A parabolic quantum dot with Rashba coupling and an exchange field

An electron in the continuum plane has H = ½π² + ½r² + 0.25(σ_xπ_y − σ_yπ_x) − 0.25σ_z, with π = p, Pauli matrices σ and ħ = m = e = 1. Enclose E, the second level with J = L_z + σ_z/2 = −5/2.

Bounds, including intermediate ones, are rounded outwards (lower ones down, upper ones up). Relative gaps and percentages come from the printed numbers.

With n₊ and n₋ circular quanta, L_z = n₊ − n₋ and the energy is 1 + n₊ + n₋ − 0.25σ_z. The coupling raises n₊ while turning ↑ to ↓, with the squared element 0.0625(n₊ + 1), and raises n₋ while turning ↓ to ↑, with 0.0625(n₋ + 1). The sector is a chain with energies aᵢ and bonds bᵢ from i to i + 1:
i | n₊, n₋, spin | aᵢ | bᵢ²
0 | 0, 2, ↓ | 3.25 | 0.1875
1 | 0, 3, ↑ | 3.75 | 0.0625
2 | 1, 3, ↓ | 5.25 | 0.25
3 | 1, 4, ↑ | 5.75 | 0.125
4 | 2, 4, ↓ | 7.25 | 0.3125
5 | 2, 5, ↑ | 7.75 | 0.1875
6 | 3, 5, ↓ | 9.25 | 0.375
7 | 3, 6, ↑ | 9.75 | 0.25

Cutting the chain gives upper bounds. For lower bounds, Cauchy–Schwarz trades each bond b of the tail for shifts −w and −b²/w of its two sites. If the tail then stays above ε, there are at most as many levels below ε as negative pivots dᵢ = aᵢ − ε − bᵢ²/dᵢ₊₁.

Keep 3 sites, with w alternating between 0.15 and 0.04 from b₂ on. Site 3 becomes 5.75 − 0.04 − 0.25/0.15 ≥ 4.0433, and site 4 becomes 7.25 − 0.15 − 0.125/0.04 ≥ 3.9750. Every two sites these rise by 1.6 and 0.44. At ε = 3.9594:
  d₂ = 1.2906 − 0.15 ≈ 1.1406
  d₁ = −0.2094 − 0.0625/1.1406 ≈ −0.264196
  d₀ = −0.7094 + 0.1875/0.264196 ≈ 0.00030
With one negative pivot, E ≥ 3.9594. The plain cut at ε = 3.9641 has
  d₂ = 1.2859
  d₁ = −0.2141 − 0.0625/1.2859 ≈ −0.262704
  d₀ = −0.7141 + 0.1875/0.262704 ≈ −0.00037
With two negative pivots, E ≤ 3.9641.

Keep 6 sites, with w alternating between 0.036 and 0.066 from b₅ on. Site 6 becomes 9.25 − 0.066 − 0.1875/0.036 ≥ 3.975666666, and site 7 becomes 9.75 − 0.036 − 0.375/0.066 ≥ 4.032181818. Every two sites these rise by 0.26 and 1.1. At ε = 3.959722702:
  d₅ = 3.790277298 − 0.036 ≈ 3.7542773
  d₄ = 3.290277298 − 0.3125/3.7542773 ≈ 3.20703891
  d₃ = 1.790277298 − 0.125/3.20703891 ≈ 1.7513005336
  d₂ = 1.290277298 − 0.25/1.7513005336 ≈ 1.1475262423
  d₁ = −0.209722702 − 0.0625/1.1475262423 ≈ −0.26418768737
  d₀ = −0.709722702 + 0.1875/0.26418768737 ≈ 0.0000000026
With one negative pivot, E ≥ 3.959722702. The plain cut at ε = 3.959722729 has
  d₅ = 3.790277271
  d₄ = 3.290277271 − 0.3125/3.79027727 ≈ 3.207829477
  d₃ = 1.790277271 − 0.125/3.207829477 ≈ 1.7513101124
  d₂ = 1.290277271 − 0.25/1.7513101124 ≈ 1.14752699609
  d₁ = −0.209722729 − 0.0625/1.14752699609 ≈ −0.264187678594
  d₀ = −0.709722729 + 0.1875/0.264187678594 ≈ −0.00000000083
With two negative pivots, E ≤ 3.959722729.

In exact arithmetic, with gaps relative to the oscillator energy 1:
sites | first w | lower | upper | relative gap | seconds
2 | 0.055 | 3.959 | 4.001 | 0.042 | 0.03
3 | 0.15 | 3.9594 | 3.9641 | 0.0047 | 0.04
4 | 0.039 | 3.95972 | 3.95983 | 1.1e-4 | 0.04
5 | 0.084 | 3.9597226 | 3.9597254 | 2.8e-6 | 0.04
6 | 0.036 | 3.959722702 | 3.959722729 | 2.7e-8 | 0.04

The eigenstate's weights on sites 0 to 5 are about 0.2615, 0.7024, 0.0333, 0.0027, 3.3e-5 and 7.3e-7 (uncertified). They give ⟨σ_z⟩ ≈ 0.410. Second-order perturbation theory from site 1 gives 3.75 + 0.1875/0.5 − 0.0625/1.5 ≈ 4.083, which is above the best upper bound by 12% of 1.

The lowest level at six values of J:
J | without the coupling | lower | upper
3/2 | 1.75 | 1.66934 | 1.66935
1/2 | 0.75 | 0.70861 | 0.70862
−1/2 | 1.25 | 1.14183 | 1.14184
−3/2 | 2.25 | 2.06058 | 2.06059
−5/2 | 3.25 | 2.99262 | 2.99263
−7/2 | 4.25 | 3.93300 | 3.93301
Of these, J = 1/2 is the lowest. Any other J has n₊ ≥ 2 or n₋ ≥ 4, so its quanta carry at least 2. Completing squares with a share 0.2 of that energy absorbs the coupling, and leaves at least 1 + 0.8·2 + min(−0.25 − 0.0625/0.2, 0.25 − 0.0625/0.2) ≥ 2.037, so J = 1/2 is the ground state.